47 particles with the Yukawa repulsion exp(−2r)/r in a periodic 2D cell

47 identical classical particles lie in a periodic cell of area 47, which is a 60° rhombus. They and their images interact by v(r) = exp(−2r)/r. Enclose e₀, the least value of the energy per particle e.

Bounds, including those on the frustration, are rounded outwards (lower ones down, upper ones up). Gaps come from the printed bounds.

The edges are 7.367, 7.367, and the wave exp(2πik·x) with indices (n₁ n₂) has k² = q/40.703, where q = n₁² + n₂² − n₁n₂. Take Ewald's split v = s + w with s = ∫ exp(−τr²) exp(−1/τ) dτ/√(πτ) over τ > π, and let a hat denote the Fourier transform. Then e = b + ½ Σ s(r) + ½ Σ m ŵ(k). The first sum is over a particle's partners and images, averaged over particles, and the second over k ≠ 0, with m = |Σ exp(2πik·x)|²/2209. The constant is b = [ŵ(0) − w(0)]/2 = 0.36505. Both sums are nonnegative, so e₀ ≥ 0.3650.

A Bravais lattice fits if its reciprocal basis has integer indices with determinant ±47. The best found are:
basis | q | first three r (partners) | ½ Σ s | ½ Σ m ŵ | e, at most
(7 2) (1 7) | 39, 43 | 0.979 (2), 1.028 (2), 1.339 (2) | 0.019244 | 0.016587 | 0.40089
(4 −3) (5 8) | 37, 49 | 0.953 (2), 1.097 (2), 1.224 (2) | 0.0192665 | 0.0165744 | 0.40090
(1 6) (8 1) | 31, 57 | 0.873 (2), 1.183 (2), 1.283 (2) | 0.0285 | 0.0239 | 0.4175
(1 5) (10 3) | 21, 79 | 0.718 (2), 1.393 (2), 1.437 (2) | 0.080 | 0.063 | 0.509
The best of 304 numerical descents is lower by 0.00464. A particle's nearest partners average 0.26 at 0.97, 0.26 at 0.99, 0.26 at 1.01, 0.26 at 1.03, 4.34 at 1.05–1.10 and 0.13 at 1.14, and its verified energy gives e₀ ≤ 0.39625.

Following Delsarte and Yudin, move a function g(x) = Σ g_k cos(2πk·x)/47 from the first sum to the second. Both stay nonnegative if g lies below s summed over images and g_k ≥ −ŵ(k), and the bound rises by [g₀ − g(0)]/2. Linear programs find g, and Taylor bounds on boxes prove the inequality. Gaps are relative to the 0.0312 between b and the upper bound. Unused waves have g_k = 0, so their ½ Σ m ŵ is dropped, which is listed for the best trial on the same scale. The relaxed (dual) optimum can give an unused wave an impossible m ≤ −0.002, and the first with k² < 5.5 is named.
q up to | waves | lower bound | gap | dropped | violated | seconds
13 | 54 | 0.3689 | 88% | 46% | m(4 4) = −0.37 | 0.06
27 | 96 | 0.3763 | 64% | 44% | m(6 4) = −0.28 | 0.1
43 | 162 | 0.3798 | 53% | 34% | m(8 7) = −0.069 | 0.1
91 | 336 | 0.39341 | 9.1% | under 0.1% | m(11 7) = −0.18 | 0.3
133 | 498 | 0.39377 | 7.9% | under 0.1% | m(13 11) = −0.028 | 0.6
201 | 744 | 0.39378 | 7.9% | under 0.1% | m(16 12) = −0.069 | 0.7
So 0.39378 ≤ e₀ ≤ 0.39625.

Some waves of the best certificate, with m averaged over those related by symmetry (uncertified; 0 means zero within the solvers' tolerance):
indices | number | q | k | ŵ | ŵ + g_k | m, relaxed | m, trial
(1 1) | 6 | 1 | 0.157 | 1.05 | 1.08 | 0 | 1×10⁻⁵
(2 1) | 6 | 3 | 0.271 | 0.704 | 0.720 | 0 | 2×10⁻⁵
(2 2) | 6 | 4 | 0.313 | 0.588 | 0.601 | 0 | 4×10⁻⁵
(4 3) | 12 | 13 | 0.565 | 0.160 | 0.149 | 0 | 0.00018
(5 5) | 6 | 25 | 0.784 | 0.0402 | 0.0238 | 0 | 0.00037
(6 3) | 6 | 27 | 0.814 | 0.0325 | 0.0162 | 0 | 0.0022
(6 4) | 12 | 28 | 0.829 | 0.0292 | 0.0135 | 0 | 0.0016
(6 5) | 12 | 31 | 0.873 | 0.0214 | 0.00769 | 0 | 0.0023
(6 6) | 6 | 36 | 0.940 | 0.0129 | 0.0021 | 0 | 0.0067
(7 4) | 12 | 37 | 0.953 | 0.0117 | 0.0011 | 0 | 0.017
(7 5) | 12 | 39 | 0.979 | 0.00960 | 0.00048 | 0 | 0.012
(7 6) | 12 | 43 | 1.028 | 0.00650 | 0 | 0.10 | 0.0083
(8 4) | 6 | 48 | 1.086 | 0.00403 | 0 | 0.60 | 0.86
(7 7) | 6 | 49 | 1.097 | 0.00367 | 0 | 0.18 | 0.0058
(8 5) | 12 | 49 | 1.097 | 0.00367 | 0 | 0.012 | 0.0047
(8 6) | 12 | 52 | 1.130 | 0.00276 | 0.00022 | 0 | 0.0043
(8 7) | 12 | 57 | 1.183 | 0.00174 | 0.00051 | 0 | 0.0040
(9 5) | 12 | 61 | 1.224 | 0.00120 | 0.0014 | 0 | 0.00085
(9 6) | 12 | 63 | 1.244 | 0.00100 | 0.0015 | 0 | 0.0026
(8 8) | 6 | 64 | 1.254 | 0.000915 | 0.00093 | 0 | 0.0038
(9 7) | 12 | 67 | 1.283 | 0.000697 | 0.0014 | 0 | 0.00058
Over all waves, and from unrounded values, the trial's ½ Σ (ŵ + g_k) m is 62% of the gap, with 6% from (4 3), and its pairs' s − g is the rest.

The infinite triangular crystal has e = 0.393543. This cell provably frustrates it, by between 0.00023 and 0.0028 per particle.